Ranking 4 shapes of H₆⁵⁺

Shape I: Sites 1–6 are fixed at (0,0,1), (0,2,1), (1,1,0), (1,1,2), (2,2,1) and (3,3,2), in units of 3.5/√3.
Shape II: Sites 1–6 are fixed at (0,3,1), (1,0,0), (1,2,0), (2,1,1), (3,2,0) and (3,2,2), in units of 3.5/√3.
Shape III: Sites 1–6 are fixed at (0,0,1), (1,1,0), (1,1,2), (2,0,1), (3,1,0) and (4,2,1), in units of 3.5/√3.
Shape IV: Sites 1–6 are fixed at (0,0,1), (0,2,1), (1,1,0), (1,1,2), (2,0,1) and (2,2,1), in units of 3.5/√3.
Each site holds a proton. An electron in ℝ³ has H = −½Δ − Σ Zᵢ/rᵢ in atomic units, Zᵢ being the 6 charges and rᵢ its distances to them. How do I, II, III and IV rank by the ground energy E, and by E + U with the nuclear repulsion U?

Bounds are rounded outwards (lower ones down, upper ones up). Differences and the percentage come from the printed bounds.

First, each one's point group, its repulsion, and the upper bound from an atomic orbital exp(−Zᵢrᵢ) on the best site:
I (C₁): U = 7/3.5 + 3/√(49/3) + 2/√(98/3) + 1/√(134.75/3) + 1/7 + 1/√(232.75/3) is in [3.49783, 3.49784]. Site 4 feels the potential 3/3.5 + 1/4.04 + 1/5.72 ≈ 1.28, and gives E ≤ −1.77.
II (C₁): U = 5/3.5 + 3/√(49/3) + 3/√(98/3) + 3/√(134.75/3) + 1/7 is in [3.28625, 3.28626]. Site 4 feels the potential 4/3.5 + 1/5.72 ≈ 1.32, and gives E ≤ −1.81.
III (C₁): U = 6/3.5 + 3/√(49/3) + 2/√(98/3) + 3/√(134.75/3) + 1/√(245/3) is in [3.36480, 3.36481]. Site 4 is as in I.
IV (D₄h): U = 8/3.5 + 5/√(49/3) + 2/√(98/3) is in [3.87282, 3.87283]. Site 3 feels the potential 4/3.5 + 1/4.04 ≈ 1.39, and gives E ≤ −1.88.

By Lieb's monotonicity theorem, E can't fall if none of the 15 distances shrinks.
E(IV) ≤ E(II): sending IV's sites 1–6 to II's 2, 3, 1, 4, 6, 5 stretches R₁₃ from 3.5 to 6.70, R₁₅ from 4.04 to 7, R₃₄ from 4.04 to 5.72, R₃₅ from 3.5 to 6.70 and R₃₆ from 3.5 to 6.70.

Write E = −k²/2. Relative to −½Δ + k²/2, each k/rᵢ has the eigenvalue 1/n on the nth shell of Sturmians (hydrogen orbitals with exponent k) about its site. Raising these to 1/(N+1) past shell N can only strengthen the attraction, and dropping them only weaken it, so finite matrices enclose E (Birman–Schwinger). The table has these enclosures, and how many of the 6 pairs they order.
N | I | II | III | IV | by E | by E+U | time
2 | [−3.57, −1.04] | [−3.56, −0.96] | [−3.56, −0.99] | [−3.57, −1.10] | 0 | 0 | 0.1 s
4 | [−2.17, −1.65] | [−2.13, −1.52] | [−2.15, −1.55] | [−2.22, −1.83] | 0 | 0 | 0.2 s
6 | [−2.01, −1.85] | [−1.94, −1.80] | [−1.95, −1.78] | [−2.108, −2.052] | 3 | 4 | 0.5 s
8 | [−1.971, −1.929] | [−1.907, −1.865] | [−1.914, −1.867] | [−2.092, −2.067] | 5 | 6 | 2.8 s

N = 8 leaves open II/III in E. The ground state is invariant under its point group, and the same shells give a floor ρ under the second invariant level. So an invariant Gaussian trial function with variance σ² has Temple's E ≥ ⟨H⟩ − σ²/(ρ − ⟨H⟩).
II: 678 functions (28 s) give E ≤ ⟨H⟩ ≤ −1.890455 and σ² ≤ 3.38×10⁻⁵; with ρ = −1.73, E(II) ≥ −1.890455 − 3.38×10⁻⁵/0.160455 ≥ −1.89067.
III: 678 functions (28 s) give E ≤ ⟨H⟩ ≤ −1.896721 and σ² ≤ 3.80×10⁻⁵; with ρ = −1.73, E(III) ≥ −1.896721 − 3.80×10⁻⁵/0.166721 ≥ −1.89695.

With the best bounds above, the differences in E are I − IV in [0.096, 0.163], III − I in [0.032, 0.075] and II − III in [0.00605, 0.00650]. So IV < I < III < II. The widest enclosure is 24% of the least difference between IV and II, 0.17633. The single orbitals wrongly put II below I and II below III. The differences in E + U are III − II in [0.07204, 0.07251], I − III in [0.058, 0.101] and IV − I in [0.211, 0.279]. So II < III < I < IV.